The first heavy-hole miniband of a Ge/SiGe superlattice with four layers in 10.3 nm

At zero in-plane momentum, a heavy hole's envelope u(z) has H = −(d/dz) p (d/dz) + V, with p = (38.1/m) meV nm² for a relative mass m. These model layers repeat without end:

layer | material | d (nm) | V (meV) | m
1 | Si0.3Ge0.7 | 0.8 | 210 | 0.22
2 | Ge | 4 | 0 | 0.2
3 | Si0.3Ge0.7 | 1.5 | 210 | 0.22
4 | Ge | 4 | 0 | 0.2

Enclose miniband 1 for all Bloch vectors, in meV.

All bounds are rounded outwards (lower ones down, upper ones up). Widths, gaps and percentages come from the printed bounds.

A free (Neumann) cut lets u jump, so it can only lower the levels. A hard (Dirichlet) one forces u = 0, and can only raise them. Neither leaves any dependence on the Bloch vector. Cutting all four interfaces leaves boxes with levels V + p(jπ/d)², from j = 0 if free and j = 1 if hard. Here p ≈ 173.2, 191, 173.2, 191 and pπ²/d² ≈ 2671, 118, 760, 118. Rounded outwards, the free levels start 0, 0 and the hard ones 118, 118.

Cutting through the middles of layers 1 and 3 leaves two wells.

between layers | lowest free levels ≥ | lowest hard levels ≤
1 and 3 | 32.8, 148.7 | 72.6, 290.0
3 and 1 | 32.8, 148.7 | 72.6, 290.0

Sorted, these put miniband 1 in [32.8, 72.6] and miniband 2 above 32.8, which doesn't separate them.

Each level is certified by a count. A layer's solution with end values u and w gives ⟨H − E⟩ = a(u² + w²) − 2buw, where q = √(|E − V|/p), a = pq cot qd and b = pq/sin qd (hyperbolic if E < V). Adding these forms gives an exact Schur complement, a cyclic matrix in which neighbouring interfaces couple by −b (the last by +b if u is antiperiodic). So the levels below E number Σ ⌊qd/π⌋, over layers with E > V, plus that matrix's negative pivots (Wittrick–Williams).

By Floquet theory the bottom of miniband 1 is the first periodic level. At E = 32.8, with p and q unrounded in the later columns:

layer | E − V | q | qd | a | b
1 | −177.2 | 1.0115 | 0.809 | 261.79 | 194.54
2 | 32.8 | 0.4149 | 1.660 | −7.05 | 79.36
3 | −177.2 | 1.0115 | 1.517 | 192.88 | 80.72
4 | 32.8 | 0.4149 | 1.660 | −7.05 | 79.36

From the interface before layer 1, the diagonal is 254.74, 254.74, 185.83, 185.83 and the corner entry −79.36. These rounded entries have pivots 255, 106, 127, 0.98, of the same signs as the exact ones, so the count is 0 + 0 = 0 and the bottom is above 32.8.

The top of miniband 1 is the first antiperiodic level. At E = 41.9:

layer | E − V | q | qd | a | b
1 | −168.1 | 0.9852 | 0.788 | 259.55 | 195.59
2 | 41.9 | 0.4690 | 1.876 | −28.14 | 93.67
3 | −168.1 | 0.9852 | 1.478 | 189.36 | 82.12
4 | 41.9 | 0.4690 | 1.876 | −28.14 | 93.67

From the interface before layer 1, the diagonal is 231.41, 231.41, 161.22, 161.22 and the corner entry 93.67. These rounded entries have pivots 231, 66.1, 28.5, −3.3, of the same signs as the exact ones, so the count is 0 + 1 = 1 and the top is below 41.9.

Bisecting on the same count gives the levels for each choice of cut:

cut at | bottom ≥ | top ≤ | excess over the last row's width | time
every interface | 0 | 118 | 1210% | –
every barrier | 32.8 | 72.6 | 342% | 0.2 s
middle of layer 1 only | 32.8 | 54.1 | 136% | 67 ms on average
middle of layer 2 only | 31.7 | 47.6 | 76% | –
middle of layer 3 only | 32.84 | 41.85 | none to these digits | –
middle of layer 4 only | 31.7 | 47.6 | 76% | –
no cut | 32.84 | 41.85 | – | 48 ms

With no cut, the bottom is also at most 32.85 and the top at least 41.84, so the width lies in [8.99, 9.01]. Miniband 2 starts in [54.07, 54.08], so the gap above lies in [12.22, 12.24].